Quantum Max Cut on a graph with 7 vertices and 10 edges

On 7 qubits, hᵢⱼ = (1 − SWAPᵢⱼ)/2 projects on a singlet. Bound the top eigenvalue λ of Σ hᵢⱼ over the 10 edges 1–2, 1–5, 2–3, 2–4, 2–5, 3–4, 4–5, 5–6, 5–7, 6–7.

Bounds are rounded outwards (lower ones down, upper ones up). Percentages come from the printed bounds, and the share of λ that the matching achieves is rounded down.

Any state's score bounds λ from below. A maximum cut, {1,3,4,6,7} | {2,5}, misses 2–5, 3–4, 6–7, and scores 7/2 as a product state. Singlets on the matching 1–5, 2–4, 6–7 leave 1/4 on the other edges, and score 3 + 7/4 = 4.75.

From above, a star of d edges has Σh ≤ (d+1)/2, so the positive parts of 2⟨h⟩ − 1 form a fractional matching. Its dual, yᵢ + yⱼ ≥ 1 with y = 1/2 on every vertex, gives λ ≤ (10 + 3.5)/2 = 6.75.

Squares of Hermitian operators are nonnegative, and expand by h² = h and {hᵢⱼ, hᵢₖ} = (hᵢⱼ + hᵢₖ − hⱼₖ)/2.
  (3 − 2(h₁₂ + h₂₃))² = 9 − 6(h₁₂ + h₂₃) − 2h₁₃, weight 15
  (7 − 2h₂₄ − 3h₃₄ − 5h₄₅)² = 49 − 16h₂₄ − 22.5h₃₄ − 32.5h₄₅ − 3h₂₃ − 5h₂₅ − 7.5h₃₅, weight 5
  (9 − 4h₁₅ − 3h₂₅ − 7h₄₅)² = 81 − 36h₁₅ − 28.5h₂₅ − 52.5h₄₅ − 6h₁₂ − 14h₁₄ − 10.5h₂₄, weight 3
  (3 − 2(h₁₂ + h₁₅ + h₂₅))² = 9 − 6(h₁₂ + h₁₅ + h₂₅), weight 36
  (3 − 2(h₂₃ + h₂₄ + h₃₄))² = 9 − 6(h₂₃ + h₂₄ + h₃₄), weight 36
  (3 − 2(h₅₆ + h₅₇ + h₆₇))² = 9 − 6(h₅₆ + h₅₇ + h₆₇), weight 54
The weighted sum is ≥ 0, with constant 15×9 + 5×49 + 3×81 + 36×9 + 36×9 + 54×9 = 1757. Dropping non-edges, each coefficient of −h should reach 324:
  1–2: 15×6 + 3×6 + 36×6 = 324
  1–5: 3×36 + 36×6 = 324
  2–3: 15×6 + 5×3 + 36×6 = 321, short by 3
  2–4: 5×16 + 3×10.5 + 36×6 = 327.5
  2–5: 5×5 + 3×28.5 + 36×6 = 326.5
  3–4: 5×22.5 + 36×6 = 328.5
  4–5: 5×32.5 + 3×52.5 = 320, short by 4
  5–6, 5–7: 54×6 = 324
  6–7: 54×6 = 324
Since h ≤ 1, λ ≤ (1757 + 7)/324 < 5.4445.

Diagonalization certifies 5.20710 ≤ λ ≤ 5.20711. Measured from the lower end, the stars are 30% off and these squares 4.6%. At level k of a hierarchy, a semidefinite program finds the best sum of squares of degree-k polynomials in Paulis or swaps:
  Pauli level 1 (16 moments): λ ≤ 6.5234, 25% off
  swap level 1 (81 moments): λ ≤ 5.2341, 0.52% off
  Pauli level 2 (81 moments): λ ≤ 5.2105, 0.065% off
  swap level 2 (141 moments, 0.8 s): λ ≤ 5.20711, <0.001% off

Uncertified ⟨h⟩ at swap level 1 (in brackets, the top eigenstate), for one edge of each symmetry class: 0.66 (0.68) on 1–2, 0.48 (0.43) on 1–5, 0.66 (0.68) on 2–3, 0.31 (0.32) on 2–4, 0.31 (0.32) on 2–5, 0.48 (0.43) on 3–4, 0.83 (0.85) on 4–5, 0.27 (0.25) on 5–6, 0.96 (1.00) on 6–7. The relaxation puts 4.072 on the 10 pairs within {1…5}, where a total spin ≥ 1/2 allows (5 − 1)(5 + 3)/8 = 4. That constraint alone gives 5.20711, closing over 99% of the gap. Summed before rounding, the relaxation puts 3.734 on 1–2, 1–5, 2–3, 2–4, 2–5, 3–4, 4–5, whose top eigenvalue is ≈ 3.707. That constraint alone gives 5.20711, closing over 99% of the gap.

Total spin 7/2 scores 0. For each lower total spin S, the top eigenvalue, and its bound from swap level 1 with ⟨hS²⟩ = S(S+1)⟨h⟩ imposed:
  S = 5/2, irrep [6,1], dimension 7 − 1 = 6: 3.072; bound 3.072
  S = 3/2, irrep [5,2], dimension 21 − 7 = 14: 4.621; bound 4.640
  S = 1/2, irrep [4,3], dimension 35 − 21 = 14: x/2 ≈ 5.207, where x² − 18x + 79 = 0; bound 5.224
Only S = 1/2 has a bound reaching λ.

By the printed squares alone, the matching achieves 4.75/5.4445 ≥ 87.2% of λ.